Bounds on the addition energy of a nine-site piece of the triangular lattice in the Hubbard model

The sites, with one orbital each, lie on a triangular grid:

 1   2
   3   4   5
         6   7   8
               9

The 13 nearest-neighbour bonds are 1–2–…–9, 1–3, 2–4, 4–6, 5–7 and 7–9. The Hamiltonian is H = −t Σ hᵢⱼ + U Σ nᵢ↑nᵢ↓, where hᵢⱼ = Σσ (c†ᵢσ cⱼσ + h.c.) hops along a bond. Here t = −1 and U = 2, so energies are in units of |t|.

E(N) is the lowest energy of this finite lattice model with N electrons and any spin. We bound Δ = E(9) + E(7) − 2E(8).

Bounds are rounded outwards (lower ones down, upper ones up). Differences and percentages come from the printed numbers.

The one-electron levels are −2.097, −1.333, −1 (three times), −0.304, 1.304, 2.333 and 3.097, so eight free electrons leave an open shell, with four in the three orbitals at −1.

energy | N = 7 | N = 8 | N = 9 | second difference
free electrons | −9.860 | −10.860 | −11.860 | 0.000
least interaction energy | 0 | 0 | 0 | 0
best determinant found (upper bounds) | −7.986 | −7.762 | −7.441 | 0.097
Lanczos vector (upper bounds) | −8.269 | −8.192 | −7.925 | 0.190

The Lanczos vectors have spins 1/2, 1 and 1/2. To prove Δ > 0, lower bounds on E(7) and E(9) must add up to more than 2×(−8.192) = −16.384. For each N we minimize ⟨H⟩ over moments for which ⟨A†B⟩ is a positive semidefinite matrix and ⟨A†(Σnᵢ − N)⟩ = 0, averaging over the eight permutations of the sites that preserve H, and verify the dual solution in interval arithmetic. For N = 7 and 9 every multiplet has a member with total Sᶻ = ½, so that is fixed too. Rung 0 draws A and B from 1, cᵢσ, nᵢ, nᵢ↑nᵢ↓, cᵢ↑cᵢ↓ and the spins Sᵢ, and each later rung adds a family, all together with adjoints, spin-rotated images and i ↔ j.

rung | added | most moments | seconds | E(7) ≥ | E(8) ≥ | E(9) ≥ | Δ ≥ | Δ ≤
0 | – | 243 | 0.2 | −9.844 | −10.844 | −11.467 | −4.927 | 5.494
1 | nᵢ↓cᵢ↑ on the 9 sites | 345 | 0.3 | −8.974 | −9.206 | −8.956 | −1.546 | 2.218
2 | Sᶻᵢcⱼ↑ + S⁻ᵢcⱼ↓ on the 13 bonds | 801 | 1 | −8.406 | −8.433 | −8.185 | −0.207 | 0.672
3 | Sᶻᵢcₖ↑ + S⁻ᵢcₖ↓ on the 10 pairs i, k two bonds apart | 1285 | 3.5 | −8.373 | −8.375 | −8.113 | −0.102 | 0.556
4 | nᵢcⱼ↑ on the 13 bonds | 2068 | 11 | −8.333 | −8.322 | −8.065 | −0.014 | 0.450
5 | c†ⱼ↓cᵢ↑cᵢ↓ on the 13 bonds | 3048 | 22 | −8.311 | −8.254 | −7.992 | 0.081 | 0.314
6 | c†ᵢσ cⱼσ′ and cᵢσ cⱼσ′ on the 13 bonds | 3458 | 37 | −8.307 | −8.247 | −7.984 | 0.093 | 0.300

Rung 5 is the first to prove Δ > 0. By the last, eight electrons are favoured over both 7 and 9 for every chemical potential between −8.192 + 8.307 = 0.115 and −7.984 + 8.192 = 0.208. The last brackets on the three energies are 0.038, 0.055 and 0.059 wide, which makes that on Δ 0.207 wide, or 109% of the trial states' |Δ|.

Rung 4 gives these bounds when it is told less about the sector.

rung 4 with | E(7) ≥ | E(8) ≥ | E(9) ≥ | Δ ≥ | Δ ≤
no condition on Sᶻ | −8.336 | −8.322 | −8.082 | −0.034 | 0.450
only ⟨Σnᵢ⟩ = N | −8.336 | −8.323 | −8.082 | −0.034 | 0.452

These are some of the last rung's uncertified moments, with the symmetry-averaged trial states' in brackets.

moment | N = 7 | N = 8 | N = 9
⟨n₁⟩ | 0.695 (0.685) | 0.772 (0.748) | 0.811 (0.764)
⟨n₂⟩ | 0.817 (0.822) | 0.844 (0.836) | 0.985 (0.840)
⟨n₄⟩ | 0.770 (0.767) | 0.792 (0.782) | 0.833 (0.799)
⟨n₅⟩ | 0.782 (0.781) | 0.827 (0.813) | 1.083 (1.238)
⟨n₇⟩ | 0.934 (0.947) | 0.964 (0.972) | 1.014 (1.035)
⟨n₈⟩ | 0.701 (0.698) | 1.065 (1.100) | 1.103 (1.123)
Σ⟨nᵢ↑nᵢ↓⟩ | 0.560 (0.595) | 0.992 (1.057) | 1.586 (1.692)

Around other electron numbers, rung 4 gives:

N | E(N) ≥ | E(N) ≤ | Δ ≥ | trial Δ | Δ ≤
4 | −6.106 | −6.062 | – | – | –
5 | −7.013 | −6.924 | −0.093 | 0.057 | 0.235
6 | −7.835 | −7.729 | 0.112 | 0.265 | 0.477
7 | −8.333 | −8.269 | 0.381 | 0.617 | 0.745
8 | −8.322 | −8.192 | −0.014 | 0.190 | 0.450
9 | −8.065 | −7.925 | −0.178 | 0.030 | 0.310
10 | −7.706 | −7.628 | 0.197 | 0.355 | 0.511
11 | −6.994 | −6.976 | 0.439 | 0.525 | 0.561
12 | −5.807 | −5.799 | – | – | –